Temple and Schur bounds for Fe₃ as a triangle

All 3 sites are Fe³⁺ (s = 5/2). H = Σ J Sᵢ·Sⱼ over 3 bonds (model values, cm⁻¹):
J = 60 on 1–3
J = 22 on 1–2
J = 15 on 2–3
Bound E(S), the lowest energy of total spin S, and find the ground state's spin.

Bounds are rounded outwards (lower ones down, upper ones up), and the squared elements w and the terms of Schur's sum are rounded up. Errors and differences come from the printed numbers.

With S(…) summing spins, H is H₀ = 60 S₁·S₃ + 15 S(1,3)·S₂ plus V = 7 S₁·S₂. If S(1,3) has spin a, H₀ has Kambe's levels ε = 22.5 a(a+1) + 7.5 S(S+1) − 590.625. Also 7 S₁·S₂ ≥ −7×(5/2)×(5/2 + 1) = −61.25.

By Weyl, a sector's nth level is at least its nth ε − 61.25; ρ is this bound for n = 2. Its first Kambe state has ⟨H⟩ = η ≥ E, where each bond of V adds J × projection factors × the dot product of the groups it joins. V's squared elements w to other states follow from 6j symbols, and only nonzero ones are listed. Temple gives E ≥ η − Σw/(ρ − η) if η < ρ. The Schur complement gives E ≥ L if L < ρ and Σ w/(ε − 61.25 − L) ≤ η − L.

S = 3/2, 4 multiplets: a = 1 at ε = −517.5, 2 at −427.5, 3 at −292.5, 4 at −112.5.
  η = −517.5 + 7×(1/2)×(−7/2) = −529.75, and ρ = −488.75.
  To a = 2 at −427.5: w = 7²×42/5 = 411.6
  Temple: E ≥ −529.75 − 411.6/41 ≥ −539.79.
  Schur: L = −538.1 works, as 411.6/49.35 ≤ 8.341 ≤ 8.35.

S = 5/2, 6 multiplets: a = 0 at ε = −525, 1 at −480, 2 at −390, 3 at −255, …
  η = −525 + 0 = −525, and ρ = −541.25.
  To a = 1 at −480: w = 7²×1225/48 < 1250.53
  Temple fails, as η ≥ ρ.
  Schur: L = −569.41 works, as 1250.53/28.16 ≤ 44.40803 ≤ 44.41.

Diagonalization certifies −534.5172 ≤ E(3/2) ≤ −534.5171. Errors from that upper end, relative to η − E ≈ −529.75 + 534.5171 = 4.7671, with Schur and Ritz keeping the lowest Kambe states exactly:
  Weyl: ≥ −578.75 (928%)
  Temple: ≥ −539.79 (111%)
  1 state: ≥ −538.1 (75%), ≤ −529.75 (100%)
  2 states: ≥ −534.531 (0.29%), ≤ −534.443 (1.6%)
  3 states: ≥ −534.5172 (<0.01%), ≤ −534.5170 (<0.01%)
Second-order perturbation theory, −529.75 − 411.6/90 ≈ −534.32, is too high by 4.1% of η − E.

For other spins Weyl gives E(1/2) ≥ −511.25 from a = 2, E(7/2) ≥ −488.75 from a = 1, E(9/2) ≥ −331.25 from a = 2, and no less for the rest. That leaves S = 3/2 and 5/2 open. With every sector diagonalized, E(5/2) ≤ −546.762 and any other spin has E ≥ −534.5172, so 5/2 is lowest, by at least 12.2448 cm⁻¹.